Two bosons and an impurity in a one-dimensional trap

Two identical bosons A of mass 4 and an atom B of mass 1 move on a continuous line, each in a harmonic trap with ħ = ω = 1. Pairs repel by gδ(x − x′), with g(AA) = 5 and g(AB) = 1. E is the lowest level of even parity of the internal motion, without the centre of mass's ½.

Bounds are rounded outwards (lower ones down, upper ones up). Gaps come from the printed numbers.

In mass-scaled coordinates this is a plane oscillator, where a pair of reduced mass μ makes a δ line of strength γ = g√μ: 5√2 = 7.0711 for AA and 1√(4/5) = 0.89443 for AB. Each ordering fills a wedge of angle φ, with cos²φ = 2 × (4/5)/4² = 1/10 (71.57°) for AAB and cos²φ = (4/5) × (4/5)/1² = 16/25 (36.87°) for ABA. Free levels are 1, 3, 3, 5, 5, 5, 7, 7, …, and hard cores on all three pairs give 1 + 180°/71.57° in AAB, so 1 ≤ E ≤ 3.516.

In the free state with (0, 0) quanta along and across AA, √π V = 7.0711 + 2 × 0.89443 ≈ 8.860, so first order estimates 1 + 8.860/√π = 5.999, beyond even the hard-core value.

Weinstein weakens each line by letting it act on only n Hermite modes. With G their free resolvent, each negative eigenvalue of 1/γ + G(ε) is a level lifted above ε. Take ε = 2.21 and the mode exp(−x²/2), which leaves 1.71 for the motion across. On one line G = Γ(−0.605)/2Γ(−0.105) = 0.1818. Between lines √π G = Σⱼ C(2j, j) 4⁻ʲ cos²ʲφ/(2j + 1 − ε):
AA and AB: −1/1.21 + (1/20)/0.79 + (3/800)/2.79 + (1/3200)/4.79 + 2.73×10⁻⁵/6.79 + …, so the whole series gives G = −0.4298
AB and the other AB: −1/1.21 + (8/25)/0.79 + (96/625)/2.79 + (256/3125)/4.79 + 0.0459/6.79 + …, so G = −0.1898.
On AA and the normalized sum of the AB modes (whose coupling to AA gains √2), 1/γ + G = [[0.1414 + 0.1818, −0.6078], [−0.6078, 1.1180 + 0.1818 − 0.1898]], with eigenvalues −0.0074 and 1.44. Of one free level under 2.21, none can stay, so E ≥ 2.21. At 2.26, [[0.368, −0.578], [−0.578, 1.190]] lifts zero of one, too few.

Rayleigh–Ritz with polynomials in each wedge's polar coordinates gives upper bounds. Gaps are relative to the shift from 1, about 1.52.
n | trial functions | lower | upper | gap | time
1 | 6 | 2.21 | 2.59 | 25% | 50 ms
2 | 15 | 2.493 | 2.526 | 2.2% | 50 ms
4 | 45 | 2.5190 | 2.5245 | 0.36% | 60 ms
8 | 91 | 2.5230 | 2.5245 | 0.099% | 0.15 s
16 | 191 | 2.52403 | 2.52443 | 0.026% | 0.28 s
32 | 305 | 2.52430 | 2.52443 | 0.0086% | 0.81 s
So 2.52430 ≤ E ≤ 2.52443. Eight modes give 1.645 without AA (whose trial ⟨V⟩ is 0.140) and 1.850 without AB (whose trial ⟨V⟩ is 0.457).

The same methods enclose the other low levels of this symmetry.
level | free | bounds (lower at n = 8) | all cores hard
second | 3 | [4.09305, 4.09320] | 3 + 180°/71.57° ≈ 5.515 in AAB
third | 3 | [4.4156, 4.4194] | 1 + 180°/36.87° ≈ 5.882 in ABA
fourth | 5 | [5.790932, 5.790943] | 1 + 360°/71.57° ≈ 6.030 in AAB
fifth | 5 | [6.04432, 6.04469] | 5 + 180°/71.57° ≈ 7.515 in AAB
sixth | 5 | [6.3310, 6.3383] | 3 + 180°/36.87° ≈ 7.882 in ABA

Scaling all couplings:
g(AA), g(AB) | lower at n = 16 | upper
0.5, 0.1 | 1.401607 | 1.401625
2.5, 0.5 | 2.12485 | 2.12512
10, 2 | 2.92403 | 2.92438
50, 10 | 3.402491 | 3.402564